Power iteration with two-sided bounds for Rydberg atoms with blockade on a wheel with five spokes

The bonds ⟨ij⟩ are 1–2, 1–5, 1–6, 2–3, 2–6, 3–4, 3–6, 4–5, 4–6, 5–6. Each atom is 0 or 1 (excited, at energy δ), and bonded atoms are never both excited. Each allowed flip has amplitude −g. Enclose the lowest eigenvalue E₀ for
  (a) g = 3; δ = −1
  (b) g = 2; δ = −1
  (c) g = 3; δ = 1
  (d) g = 1; δ = 1

Bounds are rounded outwards (lower ones down, upper ones up). Percentages come from the rounded numbers as printed.

(a) No off-diagonal element is positive, so by Perron–Frobenius some ground state is nonnegative and has every symmetry. Up to the site permutations (1 2 3 4 5) and (1 2)(3 5), the amplitudes (with their weights) are ψ₁ on 000000 (1), ψ₂ on 100000 (5), ψ₃ on 000001 (1), ψ₄ on 101000 (5). The weight w counts the configurations that share an amplitude. H is symmetric for the squared norm Σ wψ², and ⟨H⟩ = Σ wψ(Hψ)/Σ wψ². On the amplitudes, H acts as
  (Hψ)₁ = −15ψ₂ − 3ψ₃
  (Hψ)₂ = −3ψ₁ − ψ₂ − 6ψ₄
  (Hψ)₃ = −3ψ₁ − ψ₃
  (Hψ)₄ = −6ψ₂ − 2ψ₄

For any positive ψ, E₀ lies between the least and the greatest ratio Hψ/ψ (Collatz–Wielandt), taken entry by entry. A well-chosen constant minus H amplifies the ground state. Apply 5 − H repeatedly, removing common factors. Each row gives valid bounds, rounded outwards, with the first entry that sets each, and the best are kept:
ψ | Hψ | least ratio | greatest ratio
(1, 1, 1, 1) | (−18, −10, −4, −8) | −18.0000 (ψ₁) | −4.0000 (ψ₃)
(23, 15, 9, 13) | (−252, −162, −78, −116) | −10.9566 (ψ₁) | −8.6666 (ψ₃)
(367, 237, 123, 181) | (−3924, −2424, −1224, −1784) | −10.6921 (ψ₁) | −9.8563 (ψ₄)
The last ψ has ⟨H⟩ = −6077620/594468 ≤ −10.2236.

Hence −10.6921 ≤ E₀ ≤ −10.2236, a gap of 5.7% of the trial energy's depth below the best unsymmetrized configuration (at −2). Numerically (uncertified) E₀ ≈ −10.2331, so the lower bound has 98% of the slack.

(b) Now
  (Hψ)₁ = −10ψ₂ − 2ψ₃
  (Hψ)₂ = −2ψ₁ − ψ₂ − 4ψ₄
  (Hψ)₃ = −2ψ₁ − ψ₃
  (Hψ)₄ = −4ψ₂ − 2ψ₄

Apply 3 − H repeatedly:
ψ | Hψ | least ratio | greatest ratio
(1, 1, 1, 1) | (−12, −7, −3, −6) | −12.0000 (ψ₁) | −3.0000 (ψ₃)
(15, 10, 6, 9) | (−112, −76, −36, −58) | −7.6000 (ψ₂) | −6.0000 (ψ₃)
(157, 106, 54, 85) | (−1168, −760, −368, −594) | −7.4395 (ψ₁) | −6.8148 (ψ₃)
The last ψ has ⟨H⟩ = (−183376 − 402800 − 19872 − 252450)/(24649 + 56180 + 2916 + 36125) ≤ −7.1619.

Hence −7.4395 ≤ E₀ ≤ −7.1619, a gap of 5.4% of the trial energy's depth below the best unsymmetrized configuration (at −2). Numerically E₀ ≈ −7.1660, so the lower bound has 99% of the slack.

(c) Now
  (Hψ)₁ = −15ψ₂ − 3ψ₃
  (Hψ)₂ = −3ψ₁ + ψ₂ − 6ψ₄
  (Hψ)₃ = −3ψ₁ + ψ₃
  (Hψ)₄ = −6ψ₂ + 2ψ₄

Apply 3 − H repeatedly:
ψ | Hψ | least ratio | greatest ratio
(1, 1, 1, 1) | (−18, −8, −2, −4) | −18.0000 (ψ₁) | −2.0000 (ψ₃)
(21, 11, 5, 7) | (−180, −94, −58, −52) | −11.6000 (ψ₃) | −7.4285 (ψ₄)
(243, 127, 73, 73) | (−2124, −1040, −656, −616) | −8.9864 (ψ₃) | −8.1889 (ψ₂)
The last ψ has ⟨H⟩ = −1449260/171668 ≤ −8.4422.

Hence −8.9864 ≤ E₀ ≤ −8.4422, a gap of 6.4% of the trial energy's depth below the best unsymmetrized configuration (at 0). Numerically E₀ ≈ −8.4486, so the lower bound has 99% of the slack.

(d) Now
  (Hψ)₁ = −5ψ₂ − ψ₃
  (Hψ)₂ = −ψ₁ + ψ₂ − 2ψ₄
  (Hψ)₃ = −ψ₁ + ψ₃
  (Hψ)₄ = −2ψ₂ + 2ψ₄

Apply 2 − H repeatedly:
ψ | Hψ | least ratio | greatest ratio
(1, 1, 1, 1) | (−6, −2, 0, 0) | −6.0000 (ψ₁) | 0.0000 (ψ₃)
(4, 2, 1, 1) | (−11, −4, −3, −2) | −3.0000 (ψ₃) | −2.0000 (ψ₂)
(19, 8, 5, 4) | (−45, −19, −14, −8) | −2.8000 (ψ₃) | −2.0000 (ψ₄)
(83, 35, 24, 16) | (−199, −80, −59, −38) | −2.4584 (ψ₃) | −2.2857 (ψ₂)
(365, 150, 107, 70) | (−857, −355, −258, −160) | −2.4113 (ψ₃) | −2.2857 (ψ₄)
The last ψ has ⟨H⟩ = −662661/281674 ≤ −2.3525.

Hence −2.4113 ≤ E₀ ≤ −2.3525, a gap of 2.5% of the trial energy's depth below the best unsymmetrized configuration (at 0). Numerically E₀ ≈ −2.3527, so the lower bound has over 99% of the slack.